Interpolating in the repulsion: masses 3, 1 and ∞ and charges −1, −1.2 and 1.1

In the 3D continuum (ħ = 1), three particles with masses 3, 1 and ∞ and charges −1, −1.2 and 1.1 have
H = p₁²/6 + p₂²/2 + 1.2/r₁₂ − 1.1/r₁₃ − 1.32/r₂₃.
E is the bottom of the spectrum, with particle 3 fixed.

Final and intermediate bounds are rounded outwards (lower ones down, upper ones up), with their coefficients rounded in the safe direction. Gaps come from the printed bounds.

1. Bazley's bound. Without 1.2/r₁₂ the ground state is exp(−3.3r₁₃ − 1.32r₂₃), at −1.815 − 0.8712 = −2.6862, and the next level is 0.6534 higher. That alone gives E ≥ −2.6862. The bare ground state has ⟨r₁₂⟩ = 3/6.6 + 3/2.64 − (3·3.3² + 7·3.3·1.32 + 3·1.32²)/(2·4.62³) ≤ 1.245, so by Cauchy–Schwarz 1.2/r₁₂ is at least 1.2/1.245 times its projector. That lifts this one state and leaves the next level where it is.
E ≥ −2.6862 + min(1.2/1.245, 0.6534) = −2.0328. Let E(c) be the energy with c/r₁₂ as the repulsion. The same value −2.0328 already bounds E(0.814), since 0.6534·1.245 ≤ 0.814, so the rest of the repulsion has gone unused.

2. A coupling at which nothing binds. Below the threshold, the deeper atom's energy, E(c) would be an eigenvalue (HVZ theorem), with an eigenfunction ψ. Following Lieb, take the inner product of its equation with r₁₃ψ. The p₁² term is positive by Hardy's inequality, particle 2's atom minus E(c) is positive, and particle 1's attraction gives minus its coupling. Adding the same for r₂₃ψ, c⟨(r₁₃ + r₂₃)/r₁₂⟩ is less than the sum of the attractive couplings, and it is at least c by the triangle inequality. At c = 1.1 + 1.32 = 2.42 no eigenvalue can lie below the threshold, so E(2.42) = −1.815.

3. Chords. E(c) is an infimum of linear functions, so it lies above its chords. More is true: after the best dilation a state has √(−⟨H⟩) = (net attraction)/(2√(kinetic energy)), which is linear in c, so their supremum √(−E) is convex and lies below its chords.
On the chord from c = 0 to 2.42, E = E(1.2) gives the far end the weight 1.2/2.42 = 60/121:
E ≥ −(61/121)·2.6862 − (60/121)·1.815 = −2.2542,
E ≥ −((61/121)·√2.6862 + (60/121)·√1.815)² ≥ −2.2330.
On the chord from c = 0.814 to 2.42, E = E(1.2) gives the far end the weight (1.2 − 0.814)/(2.42 − 0.814) = 193/803:
E ≥ −(610/803)·2.0328 − (193/803)·1.815 ≥ −1.9805,
E ≥ −((610/803)·√2.0328 + (193/803)·√1.815)² ≥ −1.9794.

4. A trial state. Any state's mean energy bounds E from above. Put r₁₂ = x + y, r₁₃ = x + z, r₂₃ = y + z, with volume r₁₂r₁₃r₂₃ dx dy dz. For the weight exp(−αx − βy − γz), let Π = αβγ. In units of 1/Π³, the overlap (the integral of 1) is 2(α + β + γ)(αβ + αγ + βγ) − 4Π, and the integral of 1/r₁₂ is 2α²β² + (α + β + γ)Π. By parts, ψ = e^(−F) has ⟨p²⟩ = ⟨∇²F⟩/2. Between two exponentials with exponents a, b and a′, b′ at a particle, its p² gives (a + b)(a′ + b′) − (ab′ + a′b)(1 − cos θ), with θ the angle there, and the integral of 1 − cos θ₁ is 4α²(β + γ). Take ψ = φ + χ/4, with φ = exp(−14r₁₃ − r₂₃) and χ = exp(2r₁₂ − 7r₁₃ − 9r₂₃).
φ² has (α, β, γ) = (28, 2, 30), Π = 1680 and overlap 2·60·956 − 4·1680 = 108000. 1/r₁₂ gives 2·56² + 100800 = 107072, 1/r₁₃ gives 2·840² + 100800 = 1512000 and 1/r₂₃ gives 2·60² + 100800 = 108000.
Then p₁² gives 14·1512000 = 21168000 and p₂² gives 108000. The kinetic energy is (1/6)·21168000 + (1/2)·108000 = 3582000 and the net attraction is −1.2·107072 + 1.1·1512000 + 1.32·108000 = 1677273.6.
φχ has (α, β, γ) = (19, 8, 31), Π = 4712 and overlap 2·58·989 − 4·4712 = 95876. 1/r₁₂ gives 2·152² + 273296 = 319504, 1/r₁₃ gives 2·589² + 273296 = 967138 and 1/r₂₃ gives 2·248² + 273296 = 396304. The three 1 − cos θ give 56316, 12800 and 103788.
Then p₁² gives 70·95876 + 28·56316 = 8288168 and p₂² gives 7·95876 + 2·12800 = 696732. The kinetic energy is (1/6)·8288168 + (1/2)·696732 = 5189182/3 and the net attraction is −1.2·319504 + 1.1·967138 + 1.32·396304 = 1203568.28.
χ² has (α, β, γ) = (10, 14, 32), Π = 4480 and overlap 2·56·908 − 4·4480 = 83776. 1/r₁₂ gives 2·140² + 250880 = 290080, 1/r₁₃ gives 2·320² + 250880 = 455680 and 1/r₂₃ gives 2·448² + 250880 = 652288.
Then p₁² gives −2·290080 + 7·455680 = 2609600 and p₂² gives −2·290080 + 9·652288 = 5290432. The kinetic energy is (1/6)·2609600 + (1/2)·5290432 = 9240448/3 and the net attraction is −1.2·290080 + 1.1·455680 + 1.32·652288 = 1014172.16.
Relative to φ², the other two have the weights (1/2)·(210/589)³ ≈ 0.02266115 and (1/16)·(3/8)³ = 27/8192. The sums are about 110448.8 for the norm, 3631349 for the kinetic energy and 1707890 for the attraction.
Multiplying the exponents by λ gives ⟨H⟩ ≤ 32.8782λ² − 15.4631λ. At λ ≈ 0.2352, E ≤ −15.4631²/(4·32.8782) ≤ −1.8181.

Result: −1.9794 ≤ E ≤ −1.8181. Relative to the threshold's magnitude, 1.815, the gaps are 47.8% (no repulsion), 11.8% (Bazley), 24.0% (chord from 0), 22.9% (its square-root form), 8.9% (chord from 0.814) and 8.9% (square-root chord from 0.814). A large basis gives −1.8236 (uncertified), 0.1558 above the lower bound and 0.0055 below the upper. The last particle's binding energy is between 0.0031 and 0.1644.

Second case. Three particles with masses 3, 1 and ∞ and charges −1, −3/2 and 1.1 have
H = p₁²/6 + p₂²/2 + 3/(2r₁₂) − 1.1/r₁₃ − 1.65/r₂₃.

1. Bazley's bound. Without 3/(2r₁₂) the ground state is exp(−3.3r₁₃ − 1.65r₂₃), at −1.815 − 1.36125 = −3.17625, and the next level is 1.0209375 higher. That alone gives E ≥ −3.177. The bare ground state has ⟨r₁₂⟩ = 3/6.6 + 3/3.3 − (3·3.3² + 7·3.3·1.65 + 3·1.65²)/(2·4.95³) = 925/891, so by Cauchy–Schwarz 3/(2r₁₂) is at least (3/2)/(925/891) times its projector.
E ≥ −3.17625 + min((3/2)/(925/891), 1.0209375) ≥ −2.156. The same value −2.1553125 already bounds E(1.06), since 1.0209375·(925/891) ≤ 1.06, so the rest of the repulsion has gone unused.

2. A coupling at which nothing binds. At c = 1.1 + 1.65 = 11/4 no eigenvalue can lie below the threshold, so E(11/4) = −1.815.

3. Chords.
On the chord from c = 0 to 11/4, E = E(3/2) gives the far end the weight (3/2)/(11/4) = 6/11:
E ≥ −(5/11)·3.17625 − (6/11)·1.815 ≥ −2.434,
E ≥ −((5/11)·√3.17625 + (6/11)·√1.815)² ≥ −2.387.
On the chord from c = 1.06 to 11/4, E = E(3/2) gives the far end the weight (3/2 − 1.06)/(11/4 − 1.06) = 44/169:
E ≥ −(125/169)·2.1553125 − (44/169)·1.815 ≥ −2.067,
E ≥ −((125/169)·√2.1553125 + (44/169)·√1.815)² ≥ −2.064.

4. A trial state. Take ψ = φ + χ/3, with φ = exp(−13r₁₃ − r₂₃) and χ = exp(2r₁₂ − 7r₁₃ − 8r₂₃).
φ² has (α, β, γ) = (26, 2, 28), Π = 1456 and overlap 2·56·836 − 4·1456 = 87808. 1/r₁₂ gives 2·52² + 81536 = 86944, 1/r₁₃ gives 2·728² + 81536 = 1141504 and 1/r₂₃ gives 2·56² + 81536 = 87808.
Then p₁² gives 13·1141504 = 14839552 and p₂² gives 87808. The kinetic energy is (1/6)·14839552 + (1/2)·87808 = 7551488/3 and the net attraction is −(3/2)·86944 + 1.1·1141504 + 1.65·87808 = 1270121.6.
φχ has (α, β, γ) = (18, 7, 29), Π = 3654 and overlap 2·54·851 − 4·3654 = 77292. 1/r₁₂ gives 2·126² + 197316 = 229068, 1/r₁₃ gives 2·522² + 197316 = 742284 and 1/r₂₃ gives 2·203² + 197316 = 279734. The three 1 − cos θ give 46656, 9212 and 84100.
Then p₁² gives 65·77292 + 26·46656 = 6237036 and p₂² gives 6·77292 + 2·9212 = 482176. The kinetic energy is (1/6)·6237036 + (1/2)·482176 = 1280594 and the net attraction is −(3/2)·229068 + 1.1·742284 + 1.65·279734 = 1868943/2.
χ² has (α, β, γ) = (10, 12, 30), Π = 3600 and overlap 2·52·780 − 4·3600 = 66720. 1/r₁₂ gives 2·120² + 187200 = 216000, 1/r₁₃ gives 2·300² + 187200 = 367200 and 1/r₂₃ gives 2·360² + 187200 = 446400.
Then p₁² gives −2·216000 + 7·367200 = 2138400 and p₂² gives −2·216000 + 8·446400 = 3139200. The kinetic energy is (1/6)·2138400 + (1/2)·3139200 = 1926000 and the net attraction is −(3/2)·216000 + 1.1·367200 + 1.65·446400 = 816480.
Relative to φ², the other two have the weights (2/3)·(104/261)³ ≈ 0.04217812 and (1/9)·(91/225)³ ≈ 0.007350792. The sums are about 91558.5 for the norm, 2585330 for the kinetic energy and 1315540 for the attraction.
Multiplying the exponents by λ gives ⟨H⟩ ≤ 28.237λ² − 14.368λ. At λ ≈ 0.2544, E ≤ −14.368²/(4·28.237) ≤ −1.827.

Result: −2.064 ≤ E ≤ −1.827. Relative to the threshold's magnitude, 1.815, the gaps are 74.4% (no repulsion), 18.1% (Bazley), 33.4% (chord from 0), 30.9% (its square-root form), 13.2% (chord from 1.06) and 13.1% (square-root chord from 1.06). A large basis gives −1.832 (uncertified). The last particle's binding energy is between 0.012 and 0.249.